Local energies for the spin-1/2 XXZ model on an open chain of seven sites

The bonds ⟨ij⟩ are 1–2, 2–3, 3–4, 4–5, 5–6, 6–7. H = Σ J [SᵢˣSⱼˣ + SᵢʸSⱼʸ + Δ SᵢᶻSⱼᶻ], in the sector whose total Sᶻ is N below its maximum. Enclose the lowest eigenvalue E₀ for
  N = 2; J = 4; Δ = 1/2

Bounds are rounded outwards (lower ones down, upper ones up). Percentages come from the rounded numbers as printed.

Turn sites 2, 4 and 6 by π about z, which reverses the sign of the transverse terms (Marshall). No off-diagonal element is positive, so by Perron–Frobenius some ground state is nonnegative and has every symmetry. Up to the site permutation (1 7)(2 6)(3 5), the amplitudes (with their weights) are ψ₁ on ↓↓↑↑↑↑↑ (2), ψ₂ on ↓↑↓↑↑↑↑ (2), ψ₃ on ↓↑↑↓↑↑↑ (2), ψ₄ on ↓↑↑↑↓↑↑ (2), ψ₅ on ↓↑↑↑↑↓↑ (2), ψ₆ on ↓↑↑↑↑↑↓ (1), ψ₇ on ↑↓↓↑↑↑↑ (2), ψ₈ on ↑↓↑↓↑↑↑ (2), ψ₉ on ↑↓↑↑↓↑↑ (2), ψ₁₀ on ↑↓↑↑↑↓↑ (1), ψ₁₁ on ↑↑↓↓↑↑↑ (2), ψ₁₂ on ↑↑↓↑↓↑↑ (1). The weight w counts the configurations that share an amplitude. H is symmetric for the squared norm Σ wψ², and ⟨H⟩ = Σ wψ(Hψ)/Σ wψ². On the amplitudes, H acts as
  (Hψ)₁ = 2ψ₁ − 2ψ₂
  (Hψ)₂ = −2ψ₁ − 2ψ₃ − 2ψ₇
  (Hψ)₃ = −2ψ₂ − 2ψ₄ − 2ψ₈
  (Hψ)₄ = −2ψ₃ − 2ψ₅ − 2ψ₉
  (Hψ)₅ = −2ψ₄ − 2ψ₆ − 2ψ₁₀
  (Hψ)₆ = −4ψ₅ + ψ₆
  (Hψ)₇ = −2ψ₂ + ψ₇ − 2ψ₈
  (Hψ)₈ = −2ψ₃ − 2ψ₇ − ψ₈ − 2ψ₉ − 2ψ₁₁
  (Hψ)₉ = −2ψ₄ − 2ψ₈ − ψ₉ − 2ψ₁₀ − 2ψ₁₂
  (Hψ)₁₀ = −4ψ₅ − 4ψ₉ − ψ₁₀
  (Hψ)₁₁ = −2ψ₈ + ψ₁₁ − 2ψ₁₂
  (Hψ)₁₂ = −4ψ₉ − 4ψ₁₁ − ψ₁₂
The row sums are 0, −6, −6, −6, −6, −3, −3, −9, −9, −9, −3, −9, so E₀ ≥ −9 (Gershgorin).

For any positive ψ, the lowest level is a weighted average of the entry-by-entry ratios Hψ/ψ, as the overlap of ψ with that nonnegative ground state shows. So the least ratio is a lower bound (Barta), while ⟨H⟩ is an upper bound. ψ = (1, 2, 3, 3, 3, 2, 2, 4, 5, 5, 3, 5) gives Hψ = (−2, −12, −18, −22, −20, −10, −10, −30, −39, −37, −15, −37), with ratios of about −2, −6, −6, −7.33, −6.67, −5, −5, −7.5, −7.8, −7.4, −5, −7.4. The least gives E₀ ≥ −39/5 = −7.8, and ⟨H⟩ = (−4 − 48 − 108 − 132 − 120 − 20 − 40 − 240 − 390 − 185 − 90 − 185)/(2 + 8 + 18 + 18 + 18 + 4 + 8 + 32 + 50 + 25 + 18 + 25) = −781/113 ≤ −6.9115.

ψ = (1, 4, 7, 9, 8, 4, 4, 12, 17, 16, 7, 16) gives Hψ = (−6, −24, −50, −64, −58, −28, −28, −82, −123, −116, −49, −112), with ratios of about −6, −6, −7.14, −7.11, −7.25, −7, −7, −6.83, −7.24, −7.25, −7, −7. The least gives E₀ ≥ −29/4 = −7.25, and ⟨H⟩ = (−12 − 192 − 700 − 1152 − 928 − 112 − 224 − 1968 − 4182 − 1856 − 686 − 1792)/(2 + 32 + 98 + 162 + 128 + 16 + 32 + 288 + 578 + 256 + 98 + 256) = −986/139 ≤ −7.0935.

Hence −7.25 ≤ E₀ ≤ −7.0935, a gap of 2.6% of the trial energy's depth below the best unsymmetrized configuration (at −1). Numerically (uncertified) E₀ ≈ −7.1044, so the lower bound has 93% of the slack.